Two-electron density-matrix bounds for triplet ScP at 2.7 Å, (6e, 9o)

The bond is stretched from 2.29 to 2.7 Å. H is the Coulomb Hamiltonian of 6 electrons in the 9 natural orbitals of a ³A₁ CASSCF/cc-pVDZ solution, with 15 inner orbitals (9 a₁, 3 b₁, 3 b₂) kept full. This finite model is defined by its integrals in double precision, and its lower bounds say nothing about the continuum.

Orbitals (C2v labels; main atomic weights; outer means beyond the valence shells):
1 (a₁): σ on P; P 3p 53%, P 3s 41%
2 (a₁): Sc 4sσ
3 (a₂): Sc 3dδ
4 (b₁), 5 (b₂): P 3pπ
6 (a₁): outer P dσ
7 (b₁), 8 (b₂): outer P dπ
9 (a₁): outer P dδ

The determinant Φ with occupations |211020000⟩ and unpaired spins up lies at −1100.4109 hartree. E is H's lowest triplet eigenvalue, in millihartree (mEh) from there, and −E will be called the correlation energy. How closely does each positivity condition bound E, and what does it forbid?

Energy bounds are rounded outwards (lower ones down, upper ones up). The gaps and percentages that follow come from the printed numbers.

⟨H⟩ is linear in the one- and two-electron density matrices (the moments), so its minimum under conditions that every state obeys is a lower bound, here certified in interval arithmetic. The minimizing moments are called the optimum. With annihilators a, occupations n = a†a and their total N, ⟨B†B⟩ ≥ 0 for any linear combination B of monomials aa (D), a†a† (Q) or a†a (G). For aaa (T1) or a†aa (T2), the three-electron terms cancel in ⟨B†B + BB†⟩ ≥ 0. With S_z = S = 1, the sum rules are ⟨X(N↑ − 4)⟩ = ⟨X(N↓ − 2)⟩ = ⟨XS₊⟩ = 0 for X = 1 or a†a. They fix 6 ↑↑, 8 ↑↓ and 1 ↓↓ electron pairs, and 10, 35 and 21 hole pairs. The 1,279 distinct moments fill blocks of these sizes.
operators | A₁ | A₂ | B₁ | B₂
D, Q, ΔS_z = 0 | 25 | 16 | 20 | 20
D, Q, ΔS_z = ±1 | 8 | 8 | 10 | 10
G, ΔS_z = 0 | 50 | 32 | 40 | 40
G, ΔS_z = ±1 | 25 | 16 | 20 | 20
T1, ΔS_z = ±1/2 | 80 | 80 | 82 | 82
T1, ΔS_z = ±3/2 | 16 | 24 | 22 | 22
T2, ΔS_z = ±1/2 | 276 | 249 | 264 | 264
T2, ΔS_z = ±3/2 | 80 | 80 | 82 | 82

Full CI (834 ³A₁ functions) gives a state Ψ with the leading weights |211110000⟩ 0.969, |111110001⟩ 0.0042, |011112000⟩ 0.0039, |011210100⟩ 0.0029, |011120010⟩ 0.0029, |111011100⟩ 0.0025 and occupations 1.955, 1.000, 1.000, 0.998, 0.998, 0.016, 0.013, 0.013, 0.008. By symmetry Φ has no weight in it, so the correlation energy here includes a change of configuration. Another triplet lies only about 15 mEh higher, so an optimum may resemble a mixture of states more than Ψ. Ψ proves E ≤ −99.354 and is numerically exact, so a lower bound's gap to that is its own slack.

In the ladder, Pauli caps each spin orbital at one electron. An eigenvalue is the least value of a condition's mean square over B with coefficients of norm 1, and the last column has those below −10⁻⁵ of the next two conditions, at each optimum.
conditions | E ≥ | gap | gap over −E | seconds | eigenvalues
D | −1686 | 1586.646 | 1597% | 1.1 | Q −2.0, G −6.5
D+Pauli | −1296 | 1196.646 | 1204% | 2.0 | Q −1.0, G −3.7
DQ | −453 | 353.646 | 356% | 1.3 | G −0.95, T1 −0.37
DG | −110.88 | 11.526 | 12% | 3.9 | Q −0.086, T1 −0.089
DQG | −107.15 | 7.796 | 7.8% | 5.0 | T1 −0.0085, T2 −0.016
DQG+T1 | −105.31 | 5.956 | 6.0% | 5.7 | T2 −0.0071
DQG+T2 | −99.740 | 0.386 | 0.39% | 23 | T1 −0.00034
DQG+T1+T2 | −99.717 | 0.363 | 0.37% | 36 | –

D alone lets orbital 3 [Sc 3dδ] hold 3.00 electrons, and Pauli closes 25% of the D gap.

The D+Pauli optimum violates Q, for example on orbital 3 [Sc 3dδ]. For B = a†₃↑a†₃↓, B†B = (1−n₃↑)(1−n₃↓) = 1 − n₃↑ − n₃↓ + n₃↑n₃↓ has the rounded mean 0.000 in Ψ, but −0.999 in that optimum. In all, Q closes 70% of the D+Pauli gap. Imposing this inequality alone gives E ≥ −1173, or 15% of the gain from Q.

The DQ optimum violates G, for example on orbitals 2 [Sc 4sσ] and 4 [P 3pπ]. For B = a†₄↑a₂↓, B†B = n₂↓(1−n₄↑) = n₂↓ − n₂↓n₄↑ has the mean 0.002 in Ψ, but −0.199 in that optimum. In all, G closes 98% of the DQ gap. Imposing this inequality alone gains next to nothing. All of G on these 2 orbitals gains next to nothing.

The DG optimum violates Q, for example on orbitals 1 [σ on P] and 5 [P 3pπ]. Take B₁ = a†₁↑a†₁↓ and B₂ = a†₅↑a†₅↓.
rounded mean of | Ψ | DG
B₁†B₁ = (1−n₁↑)(1−n₁↓) = 1 − n₁↑ − n₁↓ + n₁↑n₁↓ | 0.015 | 0.025
B₂†B₂ = (1−n₅↑)(1−n₅↓) = 1 − n₅↑ − n₅↓ + n₅↑n₅↓ | 0.005 | 0.001
B₁†B₂ = a₁↓a₁↑a†₅↑a†₅↓ = a†₅↑a†₅↓a₁↓a₁↑ | 0.000 | −0.060
In the last column the cross term's size exceeds the Cauchy–Schwarz limit √(0.025×0.001) = 0.005. For B = B₁ + B₂, ⟨B†B⟩ = 0.025 + 0.001 − 2×0.060 = −0.094, against 0.020 in Ψ. In all, Q closes 32% of the DG gap. Imposing this 2×2 block alone gives E ≥ −109.81, or 29% of the gain from Q. All of Q on these 2 orbitals gives E ≥ −109.81, or 29% of that gain.

The DQG optimum violates T1, for example on orbitals 1 [σ on P], 2 [Sc 4sσ] and 6 [outer P dσ]. For B = a₆↓a₂↑a₁↑ (braces are anticommutators), {B†, B} = n₁↑n₂↑n₆↓ + (1−n₁↑)(1−n₂↑)(1−n₆↓) = 1 − n₁↑ − n₂↑ − n₆↓ + n₁↑n₂↑ + n₁↑n₆↓ + n₂↑n₆↓ has the mean 0.005 in Ψ, but −0.003 in that optimum. In all, T1 closes 24% of the DQG gap. Imposing this inequality alone gains next to nothing. All of T1 on these 3 orbitals gives E ≥ −107.13, or 1.1% of the gain from T1.

The DQG optimum violates T2, for example on orbitals 1 [σ on P], 2 [Sc 4sσ] and 3 [Sc 3dδ]. Take B₁ = a†₂↓a₃↓a₁↓, B₂ = a†₂↑a₃↑a₁↓ and B₃ = a†₁↑a₃↑a₁↓.
rounded mean of | Ψ | DQG
{B₁†, B₁} = n₁↓(1−n₂↓)n₃↓ + (1−n₁↓)n₂↓(1−n₃↓) = n₂↓ − n₁↓n₂↓ + n₁↓n₃↓ − n₂↓n₃↓ | 0.275 | 0.273
{B₂†, B₂} = n₁↓(1−n₂↑)n₃↑ + (1−n₁↓)n₂↑(1−n₃↑) | 0.226 | 0.239
{B₃†, B₃} = (1−n₁↑)n₁↓n₃↑ + n₁↑(1−n₁↓)(1−n₃↑) | 0.008 | 0.004
{B₁†, B₂} = −[n₁↓ + (1−n₁↓)]a†₂↑a†₃↓a₃↑a₂↓ = −a†₂↑a†₃↓a₃↑a₂↓ | −0.249 | −0.243
{B₁†, B₃} = −[n₁↓ + (1−n₁↓)]a†₁↑a†₃↓a₃↑a₂↓ = −a†₁↑a†₃↓a₃↑a₂↓ | 0.003 | 0.010
{B₂†, B₃} = −[n₁↓n₃↑ − (1−n₁↓)(1−n₃↑)]a†₁↑a₂↑ = (1 − n₁↓ − n₃↑)a†₁↑a₂↑ | −0.003 | 0.009
For B = B₁ + B₂ − 2B₃, the last column gives ⟨B†B + BB†⟩ = 0.273 + 0.239 + 4×0.004 − 2×0.243 − 4×0.010 − 4×0.009 = −0.034, against 0.035 in Ψ. In all, T2 closes 95% of the DQG gap. Imposing this 3×3 block alone gives E ≥ −107.13, or 0.3% of the gain from T2. All of T2 on these 3 orbitals gives E ≥ −107.07, or 1.1% of that gain.

The DQG+T1 optimum violates T2, for example on orbitals 3 [Sc 3dδ] and 9 [outer P dδ]. For B = a†₉↑a₃↓a₃↑, {B†, B} = n₃↑n₃↓(1−n₉↑) + (1−n₃↑)(1−n₃↓)n₉↑ = n₉↑ + n₃↑n₃↓ − n₃↑n₉↑ − n₃↓n₉↑ has the rounded mean 0.0000 in Ψ, but −0.0017 in that optimum. In all, T2 closes 94% of the DQG+T1 gap. Imposing this inequality alone gives E ≥ −105.29, or 0.4% of the gain from T2. All of T2 on these 2 orbitals gives E ≥ −105.29, or 0.4% of that gain.

The optima's moments, here and above, are uncertified. In this selection, n with no arrow counts both spins, and S is an orbital's spin.
rounded mean of | Ψ | DQG+T1+T2 | DQG+T1 | DQG | DQ
n₁ | 1.955 | 1.954 | 1.950 | 1.944 | 1.427
n₂ | 1.000 | 1.000 | 0.995 | 0.988 | 0.988
n₃ | 1.000 | 1.000 | 0.997 | 0.997 | 1.000
n₄, n₅ | 0.998 | 0.998 | 0.999 | 1.004 | 1.055
n₆ | 0.016 | 0.016 | 0.019 | 0.018 | 0.197
n₇, n₈ | 0.013 | 0.013 | 0.016 | 0.017 | 0.124
n₉ | 0.008 | 0.008 | 0.010 | 0.010 | 0.031
a†₆↑a†₆↓a₁↓a₁↑ | −0.062 | −0.062 | −0.074 | −0.074 | −0.094
a†₇↑a†₇↓a₁↓a₁↑ | −0.048 | −0.049 | −0.056 | −0.058 | −0.071
a†₉↑a†₉↓a₁↓a₁↑ | −0.016 | −0.016 | −0.019 | −0.019 | −0.020
S₃·S₄ | −0.271 | −0.268 | −0.264 | −0.262 | −0.127
S₂·S₃ | 0.248 | 0.249 | 0.246 | 0.243 | 0.062

So −99.717 ≤ E ≤ −99.354.